Ground-state bootstrap of a loop of four Josephson junctions

Superconducting islands 1, 2 and 3 and the ground, 0, are joined by the junctions 1–0, 1–3, 2–0 and 2–3 (flux phase π). A junction of the default area, 1, has capacitance C and Josephson energy 6, in units of e²/2C. H = 4nᵀc⁻¹n + V, where c is the capacitance matrix in units of C, nⱼ = −i ∂/∂φⱼ counts Cooper pairs, with no cut-off, and
  V = −6 cos φ₁ − 6 cos φ₂ − 6 cos(φ₁ − φ₃) + 6 cos(φ₂ − φ₃).
Bound the ground energy E₀ on both sides.

Bounds, including derived ones, are rounded outwards (lower ones down, upper ones up). Gaps and growth factors come from the printed numbers.

Here c = [2, 0, −1; 0, 2, −1; −1, −1, 2], so the charging energy is 3n₁² + 2n₁n₂ + 4n₁n₃ + 3n₂² + 4n₂n₃ + 4n₃². The ground state is invariant under (φ₁, φ₂, φ₃) → (−φ₁, −φ₂, −φ₃) and (φ₁, φ₂, φ₃) → (φ₂, φ₁, φ₃ + π). For an angle θ, write i[H, θ] = 2κm with [θ, m] = i, and V′ = i[m, V]. The stationarity of m sin tθ is the recursion 2κt⟨m cos tθ m⟩ = ⟨V′ sin tθ⟩ − ½κt³⟨cos tθ⟩. For instance, at t = 1:
  θ = φ₁: κ = 3, m = (3n₁ + n₂ + 2n₃)/3, V′ = 6 sin φ₁ + 2 sin φ₂ + 2 sin(φ₁ − φ₃) + 2 sin(φ₂ − φ₃)
    ⟨m cos θ m⟩ = (6 − 3⟨cos φ₁⟩ + 2⟨cos φ₃⟩ − 6⟨cos 2φ₁⟩ − 2⟨cos(φ₁ + φ₂)⟩ + 2⟨cos(φ₁ − φ₂)⟩ − 2⟨cos(2φ₁ − φ₃)⟩ − 2⟨cos(φ₁ + φ₂ − φ₃)⟩ + 2⟨cos(φ₁ − φ₂ + φ₃)⟩)/12
  θ = φ₁ − φ₃: κ = 3, m = (n₁ − n₂ − 2n₃)/3, V′ = 2 sin φ₁ − 2 sin φ₂ + 6 sin(φ₁ − φ₃) − 2 sin(φ₂ − φ₃)
    ⟨m cos θ m⟩ = (6 + 2⟨cos φ₃⟩ − 3⟨cos(φ₁ − φ₃)⟩ − 2⟨cos(φ₁ − φ₂)⟩ − 2⟨cos(2φ₁ − φ₃)⟩ + 2⟨cos(φ₁ + φ₂ − φ₃)⟩ − 2⟨cos(φ₁ − φ₂ − φ₃)⟩ − 6⟨cos(2φ₁ − 2φ₃)⟩ + 2⟨cos(φ₁ + φ₂ − 2φ₃)⟩)/12

For a real periodic F, H is the local energy ε = (H exp F)/exp F plus a positive form in the operators ∂ⱼ − ∂ⱼF. Take
  F = 0.8 cos φ₁ + 0.8 cos φ₂ + 0.8 cos(φ₁ − φ₃) − 0.8 cos(φ₂ − φ₃)
  ∂₁F = −0.8 sin φ₁ − 0.8 sin(φ₁ − φ₃)
  ∂₂F = −0.8 sin φ₂ + 0.8 sin(φ₂ − φ₃)
  ∂₃F = 0.8 sin(φ₁ − φ₃) − 0.8 sin(φ₂ − φ₃)
  ε = −3.84 − 3.6 cos φ₁ − 3.6 cos φ₂ + 0.96 cos 2φ₁ + 0.64 cos(φ₁ + φ₂) − 3.6 cos(φ₁ − φ₃) + 0.96 cos 2φ₂ + 3.6 cos(φ₂ − φ₃) + 0.64 cos(2φ₁ − φ₃) − 0.64 cos(φ₁ − φ₂ + φ₃) + 0.64 cos(φ₁ − φ₂ − φ₃) − 0.64 cos(2φ₂ − φ₃) + 0.96 cos(2φ₁ − 2φ₃) − 0.64 cos(φ₁ + φ₂ − 2φ₃) + 0.96 cos(2φ₂ − 2φ₃)
A sum of squares proves ε ≥ −10.8, so E₀ ≥ −10.8.

At level L, an operator O combines products of up to L of V's exponentials, and of up to L − 1 with one nⱼ. Every state has ⟨O†O⟩ ≥ 0, and the ground state is stationary and has ⟨O†[H, O]⟩ ≥ 0 too. The least and greatest ⟨H⟩ that they allow bound E₀, by exactly checked semidefinite duals. The gap is from the lower bound to the best trial energy, relative to the zero-point energy, E₀ − min V ≈ 7.69.

L | operators | lower, from ⟨O†O⟩ alone | lower | upper | gap | seconds
1 | 12 | −10.92 | −10.46 | none | 0.15 | 0.1
2 | 62 | −9.45 | −9.316 | −7.25 | 0.0049 | 1

Trial states give E₀ ≤ −7.07 (a product state) and E₀ ≤ −9.278 (all |nⱼ| ≤ 9). With constraints left out at level 2:

restriction | lower | distance from the best trial energy grows by
no exponential multiplies an nⱼ | −9.54 | ×6.9
only multiples of one term's angle | −9.369 | ×2.4
⟨O†[H, O]⟩ ≥ 0 only at level 1, stationarity kept | −9.44 | ×4.3
no product of two exponentials | −9.59 | ×8.2
no new operator uses φ₁ − φ₃ or φ₂ − φ₃ | −9.73 | ×12

The constraints bound other means too. The last two columns are uncertified.

mean of | certified at level 2, with ⟨H⟩ ≤ the trial energy | an optimum of ⟨O†O⟩ ≥ 0 at level 1 | product state
cos φ₁ | [0.480, 0.549] | 0.56 | 0.64
cos(φ₁ − φ₃) | [0.480, 0.549] | 0.56 | 0.29
n₁² | [0.486, 0.560] | 0.42 | 0.47
n₁n₂ | [−0.015, 0.015] | 0 within 10⁻⁴ | 0 within 10⁻⁴
n₃² | [0.45, 0.59] | 0.42 | 0.30

O = −sin φ₁ + sin φ₂ + sin(φ₁ − φ₃) + sin(φ₂ − φ₃) has zero mean, ⟨O[H, O]⟩ ≤ 4.217 and ⟨O²⟩ ≥ 4.107, so E₁ − E₀ ≤ 1.027 (diagonalization gives 0.720). With a flux phase of 0 on junction 2–3 instead, level 2 and a trial state put E₀ in [−14.220, −14.204], lower by at least 4.88. With a flux phase of π/2 on junction 2–3 instead, level 2 and a trial state put E₀ in [−12.820, −12.801], lower by at least 3.48. The harmonic approximation min V + ½Σω, with min V ≈ −16.971 and ω ≈ 5.83, 5.83, 5.83, gives −8.226, which is provably too high.